He₂³⁺ at a bond length of 0.4 in a spheroidal cavity: a lower bound from the local energy, built term by term

An electron moves around two fixed nuclei on the z axis: A, of charge 2, at z = −0.2, and B, of charge 2, at z = 0.2. Its distances are a from A and b from B. A hard wall confines it to a + b ≤ 1.6. E is the ground-state energy. In atomic units, without the constant Coulomb energy between A and B,
  H = −∇²/2 + V, with V = −2/a − 2/b.
A large variational calculation gives E ≈ −4.34760 (computed). The task is to prove a lower bound without a basis set.

The configurations are |a − b| ≤ 0.4 ≤ a + b ≤ 1.6. Let c = (a² + b² − 0.16)/(2ab), the cosine of the angle between the directions to A and B. The lowest state is unique and has no nodes, so it is a function of a and b that is symmetric in a and b. With Δ = ∇²,
  |∇a|² = 1, |∇b|² = 1, ∇a·∇b = c, Δa = 2/a, Δb = 2/b.

The local energy of φ = exp(−S) is
  W = Hφ/φ = V + ΔS/2 − |∇S|²/2.
For any state ψ of this form, integration by parts gives ⟨ψ|H − W|ψ⟩ = ∫|∇ψ − ψ∇φ/φ|²/2 ≥ 0, so E ≥ inf W (Barta's inequality). Here S must be finite inside the region. It may have cusps, but no kink across a surface, which would add a delta function to W. W is concave in the coefficients of S, so optimizing them is a convex problem with one constraint for each configuration, and only a few constraints are active. Adding a multiple of f to S changes W at the rate Δf/2 − ∇S·∇f. It can raise the best bound by at most its coefficient times the sum of these rates, weighted by the active constraints' Lagrange multipliers. Limits are for ε → 0⁺. Where W diverges, the constraint is that its leading coefficient is not negative, and the rates are those of that coefficient. The rates use the printed coefficients. Multipliers and optimized values are only computed. The multipliers add up to 1, apart from those where W diverges, and negligible ones are left out. “Proved” means that W ≥ the bound, with its denominators cleared, was verified rigorously for all configurations by Bernstein subdivision. Proved bounds are rounded down, and the gaps and their percentages come from the bounds and E as printed.

Start with S = α(a + b) + β ln(1.6 − a − b), for which
  W = (α − 2)/a + (α − 2)/b − β/(a(1.6 − a − b)) − β/(b(1.6 − a − b)) − β/(1.6 − a − b)² − βc/(1.6 − a − b)² − (α − β/(1.6 − a − b))² − c(α − β/(1.6 − a − b))².
With β = −0.6 and α = 1.5, E ≥ −6.9 is proved, which leaves a gap of 2.6 to the computed E.
At the optimum, the active constraints are:
  (1) a = 0.76, b = 0.36 (on the axis, on the side of B): multiplier 1
  (2) a = 0.4 + ε, b = ε (at B): εW → α − 5β/6 − 2, multiplier 6.9
Constraint (1) lies on a = 0.4 + b, where
  W = (α − 2)/b + 5(α − 2)/(2 + 5b) − 25β/(2(2 + 5b)(3 − 5b)) − 5β/(2b(3 − 5b)) − 25β/(2(3 − 5b)²) − (2α − 5β/(3 − 5b))²/2.

Each new term comes from a scan of simple ones, with constants sized from the variational wave function. Every candidate in turn is added, with all the coefficients roughly optimized, and one is picked by how much of the gap it closes, with a penalty for a long Δf. The other candidates shown are sampled afterwards, favouring those that gain, but leaving out any that beat it or nearly tie. Pairs of the candidates shown are tried too, though some may be skipped. A pair is kept only if it looks clearly better than those tried that include the term picked and have no tiny coefficient. The search also tries dropping a term that it added earlier, or changing any constant in it. These tries are reported only when they are adopted.

Round 1. About 40 candidates are tried for a term γf, including these:
  f = a² + b², Δf = 12.
  f = ab, Δf = 2a/b + 2b/a + 2c.
  f = ln(2.6 − a − b), Δf = −2/(a(2.6 − a − b)) − 2/(b(2.6 − a − b)) − 2(1 + c)/(2.6 − a − b)².
  f = ln(0.2 + ab), Δf = 2a/(b(0.2 + ab)) + 2b/(a(0.2 + ab)) + 2c/(0.2 + ab) − a²/(0.2 + ab)² − b²/(0.2 + ab)² − 2abc/(0.2 + ab)².
  f = ln(2 + a + b), Δf = 2/(a(2 + a + b)) + 2/(b(2 + a + b)) − 2(1 + c)/(2 + a + b)².
  f = ln(0.3 + a² + b²), Δf = 8(53 + 50a² + 50b²)/(3 + 10a² + 10b²)².
With all the coefficients optimized again:
  f | rates at (1), (2) | weighted sum | best γ | bound
  a² + b² | −6.3, 0 | −6.3 | −0.36 | −5.52
  ab | −2.58, 0.4 | 0.18 | 0.34 | −6.81
  ln(2.6 − a − b) | 3.75, −0.455 | 0.61 | 1.2 | −6.21
  ln(0.2 + ab) | −8.2, 2 | 5.6 | 0.32 | −5.28
  ln(2 + a + b) | −2.4, 0.42 | 0.50 | 1.9 | −6.33
  ln(0.3 + a² + b²) | −8.7, 0 | −8.7 | −0.40 | −4.91
Some of their pairs, including the one that looked best, as γf + δg:
  f | g | best γ, δ | bound
  ln(0.2 + ab) | ln(0.3 + a² + b²) | 0.14, −0.21 | −4.77
  ab | ln(0.3 + a² + b²) | 0.17, −0.34 | −4.89
  ln(2.6 − a − b) | ln(0.3 + a² + b²) | 0.54, −0.42 | −4.88
  a² + b² | ln(2 + a + b) | −0.73, −4.5 | −4.39
Keep a² + b² and ln(2 + a + b), so that S = α(a + b) + β ln(1.6 − a − b) + γ(a² + b²) + δ ln(2 + a + b).
With δ = −4.5, γ = −0.73, β = −1 and α = 3.0453, E ≥ −4.394 is proved, which leaves a gap of 0.046.
At the optimum, the active constraints are:
  (1) a = 0.581, b = 0.312 (on the side of B): multiplier 0.86
  (2) a = 0.335, b = 0.065 (between A and B, on the side of B): multiplier 0.14
  (3) a = 1 − ε, b = 0.6 − ε (at the wall, on the axis, on the side of B): ε²W → −β²/2 − β/2, multiplier 3.1
Constraint (2) lies on a = 0.2 + 0.5ℓ, b = 0.2 − 0.5ℓ for some ℓ, where
  W = 6γ + 5(12α − 10β + 5δ − 24)/(6(2 + 5ℓ)) + 5(12α − 10β + 5δ − 24)/(6(2 − 5ℓ)) − (0.2γ(2 + 5ℓ) − 0.2γ(2 − 5ℓ))²/2.

Round 2. About 30 candidates are tried for a term ηf, including these:
  f = a²/(0.5 + a²) + b²/(0.5 + b²), Δf = 6/(0.5 + a²) − 14a²/(0.5 + a²)² + 8a⁴/(0.5 + a²)³ + 6/(0.5 + b²) − 14b²/(0.5 + b²)² + 8b⁴/(0.5 + b²)³.
  f = (a − b)⁶, Δf = 12(a − b)⁵/a − 12(a − b)⁵/b + 60(1 − c)(a − b)⁴.
  f = (a − b)²/(0.2 + (a − b)²), Δf = 2(4 − 135a² + 270ab − 135b² + 125a⁴ − 500a³b + 750a²b² − 500ab³ + 125b⁴)/(5ab(1 + 5a² − 10ab + 5b²)³).
  f = ab/(a + b), Δf = −2(4ab − 25a⁴ − 25a³b − 25ab³ − 25b⁴)/(25ab(a + b)³).
  f = (a − b)⁴, Δf = 8(a − b)³/a − 8(a − b)³/b + 24(1 − c)(a − b)².
  f = (a + b)³, Δf = 6a²/b + 30a + 6b²/a + 30b + 12ac + 12bc.
With all the coefficients optimized again:
  f | rates at (1), (2), (3) | weighted sum | best η | bound
  a²/(0.5 + a²) + b²/(0.5 + b²) | −2.5, 9.1, 0 | −0.88 | −0.013 | −4.386
  (a − b)⁶ | 0.026, 0.22, 0 | 0.053 | 0.080 | −4.388
  (a − b)²/(0.2 + (a − b)²) | −2.1, −18, 0 | −4.3 | −0.0028 | −4.382
  ab/(a + b) | −0.83, 8.1, 0 | 0.42 | 0.018 | −4.388
  (a − b)⁴ | 0.10, 0.84, 0 | 0.20 | 0.027 | −4.386
  (a + b)³ | 2.3, 8.8, 0 | 3.2 | 0.013 | −4.357
Keep (a + b)³, so that S = α(a + b) + β ln(1.6 − a − b) + γ(a² + b²) + δ ln(2 + a + b) + η(a + b)³.
With η = 0.013, δ = −4.24, γ = −0.735, β = −0.9974 and α = 2.9376, E ≥ −4.3572 is proved, which leaves a gap of 0.0096.
At the optimum, the active constraints are:
  (1) a = 0.555, b = 0.317 (on the side of B): multiplier 0.62
  (2) a = 0.363, b = 0.125 (on the side of B): multiplier 0.33
  (3) a = 0.7, b = 0.7 (in the midplane): multiplier 0.05

Round 3. About 30 candidates are tried for a term ζf, including these:
  f = a²/(0.05 + a²) + b²/(0.05 + b²), Δf = 6/(0.05 + a²) − 14a²/(0.05 + a²)² + 8a⁴/(0.05 + a²)³ + 6/(0.05 + b²) − 14b²/(0.05 + b²)² + 8b⁴/(0.05 + b²)³.
  f = 1/(a² + b²), Δf = −12/(a² + b²)² + 8a²/(a² + b²)³ + 8b²/(a² + b²)³ + 16abc/(a² + b²)³.
  f = ln(0.05 + ab), Δf = −4(4 − 75a² − 75b² − 500a³b − 500ab³)/(5ab(1 + 20ab)²).
  f = 1/(a + b), Δf = −8/(25ab(a + b)³).
  f = (a − b)⁴.
With all the coefficients optimized again:
  f | rates at (1), (2), (3) | weighted sum | best ζ | bound
  a²/(0.05 + a²) + b²/(0.05 + b²) | −6.4, 17, −5.3 | 1.4 | 0.0012 | −4.3558
  1/(a² + b²) | 42, −43, 32 | 13 | 0.000046 | −4.3564
  ln(0.05 + ab) | −7.71, 16.8, −25.1 | −0.49 | −0.0019 | −4.3565
  1/(a + b) | 8.59, −17.5, 10.6 | 0.081 | no gain (meaning under about 1% of what is left to gain)
  (a − b)⁴ | 0.13, 0.51, 0 | 0.25 | 0.027 | −4.3503
Keep (a − b)⁴, so that S = α(a + b) + β ln(1.6 − a − b) + γ(a² + b²) + δ ln(2 + a + b) + η(a + b)³ + ζ(a − b)⁴.
With ζ = 0.0266, η = 0.013, δ = −4.26, γ = −0.7364, β = −0.9974 and α = 2.94523, E ≥ −4.3504 is proved, which leaves a gap of 0.0028.
The search went further, but those steps are left out, as each gained little or was not proved.

In all, S = 2.94523(a + b) − 0.9974 ln(1.6 − a − b) − 0.7364(a² + b²) − 4.26 ln(2 + a + b) + 0.013(a + b)³ + 0.0266(a − b)⁴
gives E ≥ −4.3504. The gap is 0.11% of the first one. Optimized, all the terms give −4.3503, and leaving out one that was added earlier would give:
  without a² + b²: −4.92
  without ln(2 + a + b): −4.70
  without (a + b)³: −4.386